Forces and potentials from energy bounds for ¹Σg⁺ and ³Σu⁺ in H₅³⁺ (line, R = 3 bohr)

Two electrons move in the continuum around fixed nuclei: H(1), H(2), H(3), H(4) and H(5) lie on a line in that order, with spacing R, where R = 3. In atomic units Ĥ = h₁ + h₂ + 1/r₁₂, with h = −∇²/2 − 1/r_H(1) − 1/r_H(2) − 1/r_H(3) − 1/r_H(4) − 1/r_H(5). Energies omit the nuclear repulsion, 4·1/3 + 3·1/6 + 2·1/9 + 1/12 ≈ 2.139. The point group is D∞h, of whose rotations about the z axis only multiples of 45° are used to sort the states. In each of the sectors ¹Σg⁺ (totally symmetric) and ³Σu⁺ (transforming like z), the levels are E₀ ≤ E₁ ≤ …, with each multiplet counted once. What does an enclosure of E₀ prove about the exact state?

Bounds are rounded outwards (lower ones and ρ down, upper ones up), and the factor 2λ + 2c − s is rounded up. Relative widths come from the printed numbers.

Certified lower bounds on the levels of h include −1.5603 (1σg), −1.4465 (1σu), −1.3344 (2σg) and −1.1561 (2σu). Their sums bound the levels of Ĥ, as the repulsion is positive. Bazley's projection, 1/r₁₂ ≥ (Q r₁₂ Q)⁻¹ with Q spanned by the pairs of 33 orbitals, restores part of it:

sector | some low configurations without repulsion | Bazley's E₀ ≥ | Bazley's E₁ ≥
¹Σg⁺ | (1σg)² −3.1206, 1σg 2σg −2.8947, (1σu)² −2.8930 | −2.8075 | −2.6196
³Σu⁺ | 1σg 1σu −3.0068, 1σu 2σg −2.7809, 1σg 2σu −2.7164 | −2.7950 | −2.5711

A normalized ψ of K correlated Gaussians has λ = ⟨Ĥ⟩ and r = (Ĥ − λ)ψ. Even with half its kinetic energy, h is certified to stay above −2.6. So with T the electrons' kinetic energy and any s > 0, Ĥ + c ≥ (T + s)/2 for c = 5.2 + s/2. Given ρ ≤ E₁ and μ ≥ ⟨r|(Ĥ + c)⁻¹|r⟩, the weighted Temple inequality bounds λ − E₀ by ε = μ(ρ + c)/(ρ − λ). Where Bazley's bound on E₀ is closer, ε is the distance to that. The part χ of ψ orthogonal to the exact state lies above ρ and has ⟨χ|Ĥ − E₀|χ⟩ ≤ ε, so ‖χ‖² ≤ b = ε/(ρ − λ) and ⟨χ|T|χ⟩ ≤ τ = 2ε + (2λ + 2c − s)b. By hydrogen's inequality ⟨χ|1/r|χ⟩ ≤ ‖χ‖‖∇χ‖, its 1/r₁₂ is at most √(bτ), and its Σ1/r over both electrons twice that. For an operator A ≥ 0, √⟨A⟩ obeys the triangle inequality, so the exact mean lies between the two values (√⟨ψ|A|ψ⟩ ± √⟨χ|A|χ⟩)², once the larger is divided by 1 − b. Each step is rounded outwards, with μ covering the rounding of λ, and each ± has one more unit in its last digit for the rounding of the root before it.

¹Σg⁺ has ρ = −2.62, s = 1 and c = 5.7. Some smaller bases give:

K | λ | μ | ε | b | τ | √(T in ψ) ± √τ | exact T
32 | −2.7978 | 0.00301 | 0.0097 | 0.0546 | 0.283 | 0.972 ± 0.533 | [0.1, 2.4]
64 | −2.79901 | 0.000497 | 0.00849 | 0.0475 | 0.246 | 0.972 ± 0.497 | [0.2, 2.3]
128 | −2.799192 | 5.07×10⁻⁵ | 0.000872 | 0.00487 | 0.0252 | 0.973 ± 0.160 | [0.66, 1.29]

At K = 256 (89 s), λ = −2.7992095 and μ = 4.64×10⁻⁶. Rounding up, ε = 0.0000798, b = 0.0000798/0.1792095 = 0.000446, τ = 2·0.0000798 + 4.81·0.000446 = 0.00231 and √(bτ) = 0.00102.

A | mean in ψ | its root ± √(bound in χ) | exact mean | relative width
T | 0.94593 | 0.9726 ± 0.0482 | [0.85, 1.05] | 21%
1/r₁₂ | 0.21165 | 0.4601 ± 0.0321 | [0.183, 0.243] | 28%
Σ1/r_H(1) | 0.47873 | 0.6919 ± 0.0453 | [0.41, 0.55] | 29%
Σ1/r_H(2) | 1.03677 | 1.0182 ± 0.0453 | [0.94, 1.14] | 19%
Σ1/r_H(3) | 0.92581 | 0.9622 ± 0.0453 | [0.84, 1.02] | 19%

³Σu⁺ has ρ = −2.572, s = 1 and c = 5.7. Some smaller bases give:

K | λ | μ | ε | b | τ | √(T in ψ) ± √τ | exact T
32 | −2.7874 | 0.00234 | 0.0076 | 0.0353 | 0.186 | 0.992 ± 0.433 | [0.3, 2.2]
64 | −2.78830 | 0.000323 | 0.00468 | 0.0217 | 0.115 | 0.993 ± 0.341 | [0.4, 1.9]
128 | −2.788425 | 3.18×10⁻⁵ | 0.000460 | 0.00213 | 0.0113 | 0.993 ± 0.108 | [0.78, 1.22]

At K = 256 (90 s), λ = −2.7884362 and μ = 2.57×10⁻⁶. Rounding up, ε = 0.0000372, b = 0.0000372/0.2164362 = 0.000172, τ = 2·0.0000372 + 4.83·0.000172 = 0.000906 and √(bτ) = 0.000395.

A | mean in ψ | its root ± √(bound in χ) | exact mean | relative width
T | 0.98577 | 0.9929 ± 0.0302 | [0.92, 1.05] | 13%
1/r₁₂ | 0.18741 | 0.4329 ± 0.0200 | [0.170, 0.206] | 19%
Σ1/r_H(1) | 0.49719 | 0.7051 ± 0.0283 | [0.458, 0.538] | 16%
Σ1/r_H(2) | 1.05798 | 1.0286 ± 0.0283 | [1.00, 1.12] | 11%
Σ1/r_H(3) | 0.85126 | 0.9226 ± 0.0283 | [0.79, 0.91] | 14%

The total energy E is E₀ ∈ [λ − ε, λ] plus the centres' own [2.1388, 2.1389]. The virial theorem gives the force on a uniform stretch, −R dE/dR = E + ⟨T⟩:

state | E | E + ⟨T⟩ | dE/dR | the frame tends to
¹Σg⁺ | [−0.6605, −0.6603] | [0.1895, 0.3897] | [−0.130, −0.063] | expand
³Σu⁺ | [−0.6497, −0.6495] | [0.2703, 0.4005] | [−0.134, −0.090] | expand

The exact means are ordered (with overlapping ones in braces) as follows.
T: {¹Σg⁺, ³Σu⁺}
1/r₁₂: {³Σu⁺, ¹Σg⁺}
Σ1/r_H(1): {¹Σg⁺, ³Σu⁺}
Σ1/r_H(2): {¹Σg⁺, ³Σu⁺}
Σ1/r_H(3): {³Σu⁺, ¹Σg⁺}